A lower bound on the ²S energy of Ba⁵¹⁺, starting from three moments of the distance between electrons

In Ba⁵¹⁺, N = 5 electrons move around a fixed nucleus of charge Z = 56. In atomic units their nonrelativistic Hamiltonian is H = Σ h_i + Σ 1/r_ij, with h = −½∇² − Z/r and the second sum over the 10 pairs. We bound E, the lowest energy with total spin S = 1/2, orbital angular momentum L = 0 and even parity, in the continuum and not just in a basis set. H conserves those and the z components of S and L, so we fix them all. States and levels of H always mean those of this sector. Working is shown rounded, but the final bounds have been verified in interval arithmetic from the exact integrals. Bounds on E are rounded outwards, and the windows between them come from the printed numbers. Some other working uses unrounded values, so its last digits may not match, and a number printed as zero may only be small.

Shells and pairs
The levels of h are −Z²/2n², which is −1568 for the K shell (1s) and −392 for the L shell (2s and 2p). Call everything orthogonal to them external, or X. There h ≥ −Z²/18 = −174.2. The lowest occupation of the shells is K²L³, with a one-electron energy of −(11/8)Z² = −4312. Its only ²S term comes from the configuration 1s² 2s 2p².

The mean of any function of r₁₂ in a pair state is a combination of the direct and exchange radial integrals F^k and G^k of its k-th Legendre component. For Z = 1 these are:
integral | r₁₂ | 1/r₁₂ | 1/r₁₂²
F⁰(1s,1s) | 35/16 | 5/8 | 2/3
F⁰(1s,2s) | 1007/162 | 17/81 | 0.09007
G⁰(1s,2s) | −896/19683 | 16/729 | 512/10935
F⁰(1s,2p) | 2549/486 | 59/243 | 0.08833
G¹(1s,2p) | −896/2187 | 112/2187 | 256/3645
F⁰(2s,2s) | 2167/256 | 77/512 | 4/105
F⁰(2s,2p) | 2001/256 | 83/512 | 17/420
G¹(2s,2p) | −837/256 | 45/512 | 3/56
F⁰(2p,2p) | 1815/256 | 93/512 | 11/210
F²(2p,2p) | −165/256 | 45/512 | 2/21

They scale as 1/Z, Z and Z². Here are the pair states at Z = 56, with the mean number of pairs that the ²S term has in each.
pair | number | integrals | ⟨r₁₂⟩ | ⟨1/r₁₂⟩ | ⟨1/r₁₂²⟩
1s² ¹S | 1 | F⁰ | 0.03906 | 35.00 | 2091
1s2s ¹S | 1/2 | F⁰ + G⁰ | 0.1102 | 12.98 | 429.3
1s2s ³S | 3/2 | F⁰ − G⁰ | 0.1118 | 10.52 | 135.6
1s2p ¹P° | 1 | F⁰ + (1/3)G¹ | 0.09122 | 14.55 | 350.4
1s2p ³P° | 3 | F⁰ − (1/3)G¹ | 0.09610 | 12.64 | 203.6
2s² ¹S | 0 | F⁰ | 0.1512 | 8.422 | 119.5
2s2p ¹P° | 1/2 | F⁰ + (1/3)G¹ | 0.1201 | 10.72 | 182.9
2s2p ³P° | 3/2 | F⁰ − (1/3)G¹ | 0.1590 | 7.438 | 70.93
2p² ¹S | 1 | F⁰ + (2/5)F² | 0.1220 | 12.14 | 283.7
2p² ³P | 0 | F⁰ − (1/5)F² | 0.1289 | 9.188 | 104.5
2p² ¹D | 0 | F⁰ + (1/25)F² | 0.1261 | 10.37 | 176.2
The pairs 2s² ¹S and 2p² ¹S have the same symmetry. The element between them, −G¹(2s,2p)/√3, is 0.03371 for r₁₂ and −2.842 for 1/r₁₂.

The upper bound
Summed over the pairs, the repulsion is 35.00 + (1/2)·12.98 + (3/2)·10.52 + 14.55 + 3·12.64 + (1/2)·10.72 + (3/2)·7.438 + 12.14 = 138.4, so the hydrogenic state has the energy −4173.6. With Z − q in place of Z in its orbitals, it has −(11/8)(Z² − q²) + 2.472(Z − q). That is least at q = 0.899, and gives E ≤ −4174.7. Hydrogenic orbitals with the separate charges 55.6 for 1s, 54.6 for 2s and 53.7 for 2p, made orthogonal in order of n, give E ≤ −4175.5.

A first lower bound
Bazley's inequality says that 1/r₁₂ ≥ Π(Π r₁₂ Π)⁻¹Π for any projector Π on pair states. For each pair we may choose Π according to where the other electrons are, since that commutes with everything that acts on the pair. Take Π to project on the KK, KL or LL pair states, whichever makes the number of K electrons 2. The resulting Hamiltonian conserves the occupation of the shells. With two K electrons, each pair within the K and L shells keeps a repulsion of 1/⟨r₁₂⟩. The exception is 2s² ¹S with 2p² ¹S, whose 2 × 2 matrix has to be inverted. That gives them 7.050 and 8.735, with −1.948 between them. All other pairs keep nothing.

In K²L³ the repulsion kept is 25.60 + (1/2)·9.075 + (3/2)·8.943 + 10.96 + 3·10.41 + (1/2)·8.325 + (3/2)·6.288 + 8.735 = 108.1, which gives an energy of −4203.9. In K²L²X, the K and L electrons must have spin 0 or 1. Of such terms, 1s² 2s² with 1s² 2p² ¹S keeps the least repulsion, 25.60 + 9.075 + 3·8.943 + 7.050 = 68.6 in 1s² 2s², likewise 76.5 in 1s² 2p², and −1.9 between them. The lower eigenvalue of that matrix is 68.1. In the same way, each other occupation that occurs in the sector has a floor under its energy.
occupation | one-electron energy ≥ | lowest term | repulsion kept | floor
K²L²X | −4094.2 | 1s² 2s² with 1s² 2p² ¹S | 68.1 | −4026.1
K²LX² | −3876.4 | 1s² 2s ²S | 43.6 | −3832.9
KL⁴ | −3136.0 | – | 0 | −3136.0
KL³X | −2918.2 | – | 0 | −2918.2
KL²X² | −2700.4 | – | 0 | −2700.4
L⁵ | −1960.0 | – | 0 | −1960.0
L⁴X | −1742.2 | – | 0 | −1742.2
L³X² | −1524.4 | – | 0 | −1524.4
Of the remaining occupations that symmetry doesn't rule out, K²X³ has the lowest floor, −3633.1.
Every floor is higher, so E ≥ −4204.0.

Spending the spare energy
The other occupations have energy to spare, and we can trade it for more repulsion in the lowest one. Write V = 1/r₁₂, W = Π(Π r₁₂ Π)⁻¹Π and Q = 1 − Π. Bazley's inequality loses Δ = ΠVΠ − W. For any operator Y, expanding (1 − r₁₂Y)†V(1 − r₁₂Y) ≥ 0 gives V ≥ Y + Y† − Y†r₁₂Y. With Y = (1 − τ)W + τVΠ, that is V ≥ ΠVΠ − (1 − τ)²Δ + τ(QVΠ + ΠVQ). The last term takes the pair out of Π, and we remove it by completing a square with any κ > 0:
V ≥ ΠVΠ − (1 − τ)²Δ − τ²σ²/κ − κQ, where σ² = ΠV²Π − (ΠVΠ)².
The best τ is Δκ/(Δκ + σ²), which recovers τΔ. In return, a pair that is outside Π now attracts with strength κ. We use this only where the other electrons' shells are those of K²L³ less a pair in Π, with its own κ and τ for KK, KL and LL pairs, and keep Bazley's inequality elsewhere.

For example, 1s2p ³P° has Δ = 12.64 − 1/0.09610 = 2.23 and σ² = 203.6 − 12.64² = 43.8. For small κ a class of pairs recovers about κΔ²/σ². Q can be divided as well. Let a pair with both electrons external pay κ′ in place of κ. If σ′² is the share of σ² that comes from such states, then σ²/κ becomes (σ² − σ′²)/κ + σ′²/κ′. Finding σ′² takes further exact integrals, beyond the three moments. Summed over the pairs:
pairs | Δ | σ² | σ′² | Δ²/σ²
KK | 9.40 | 866 | 601 | 0.10
KL | 14.6 | 438 | 162 | 0.49
LL | 6.33 | 186 | 130 | 0.22

Each other occupation pays for every pair whose removal leaves the same shells as removing a pair from K²L³. Its spare energy, the height of its floor above −4203.9, has to cover both that payment and the gain in the bound.
occupation | spare energy | payment
K²L²X | 177.8 | 2κ_KL + 2κ_LL
K²LX² | 371.0 | κ′_LL
KL⁴ | 1068 | 4κ_KK + 6κ_KL
KL³X | 1286 | κ_KK + 3κ_KL
KL²X² | 1503 | κ′_KL
L⁵ | 2244 | 10κ_KK
L⁴X | 2462 | 4κ_KK
L³X² | 2679 | κ′_KK

The occupation with the least to spare for each payment is K²L²X. A unit of its spare energy buys at first 0.49/2 = 0.24 from KL pairs or 0.22/2 = 0.11 from LL pairs, if κ′ = κ. It pays nothing for KK pairs, so only the other occupations limit κ_KK. We optimize the prices in several forms, to two digits, and note which occupation has the least left over.
form | κ_KK | κ_KL | κ_LL | κ′_KK | κ′_KL | κ′_LL | least left over | gain
all equal | 40 | 40 | 40 | 40 | 40 | 40 | K²L²X | 14.9
only KK pairs | 220 | 0 | 0 | 220 | 0 | 0 | L⁵ | 6.6
only KK and KL pairs | 140 | 80 | 0 | 140 | 80 | 0 | K²L²X | 16.3
only KK and LL pairs | 220 | 0 | 83 | 220 | 0 | 83 | K²L²X | 11.3
κ′ = κ in each class | 180 | 49 | 30 | 180 | 49 | 30 | K²L²X | 18.5
all free | 180 | 53 | 24 | 2600 | 1400 | 340 | K²L²X | 23.1

The proof
KK pairs: σ²/κ is 265/180 + 601/2600 = 1.70, so take τ = 0.85 ≈ 9.40/(9.40 + 1.70). The loss is 0.15²·9.40 + 0.85²·1.70 = 1.44.
KL pairs: σ²/κ is 276/53 + 162/1400 = 5.32, so take τ = 0.73 ≈ 14.6/(14.6 + 5.32). The loss is 0.27²·14.6 + 0.73²·5.32 = 3.90.
LL pairs: σ²/κ is 55.2/24 + 130/340 = 2.69, so take τ = 0.70 ≈ 6.33/(6.33 + 2.69). The loss is 0.30²·6.33 + 0.70²·2.69 = 1.89.
So K²L³ keeps a repulsion of 138.4 − 7.2 = 131.2, for an energy of −4180.8. After paying, the lowest other floors are −4026.1 − 2·53 − 2·24 = −4180.1 for K²L²X, −3136.0 − 4·180 − 6·53 = −4174.0 for KL⁴ and −3832.9 − 340 = −4172.9 for K²LX².

Result
−4180.9 ≤ E ≤ −4175.5. The window of 5.4 is 3.9% of the hydrogenic state's repulsion, where Bazley's inequality alone left 28.5. For comparison, we try the hydrogenic states of six other terms, each at its best q. Only 1s² 2s² 2p with 1s² 2p³ ²P° comes out below our window. It has a repulsion of 2.328Z, so with q = 0.846 its energy is at most −4182.6. That proves that the lowest ²S state lies at least 1.7 above the lowest ²P° state.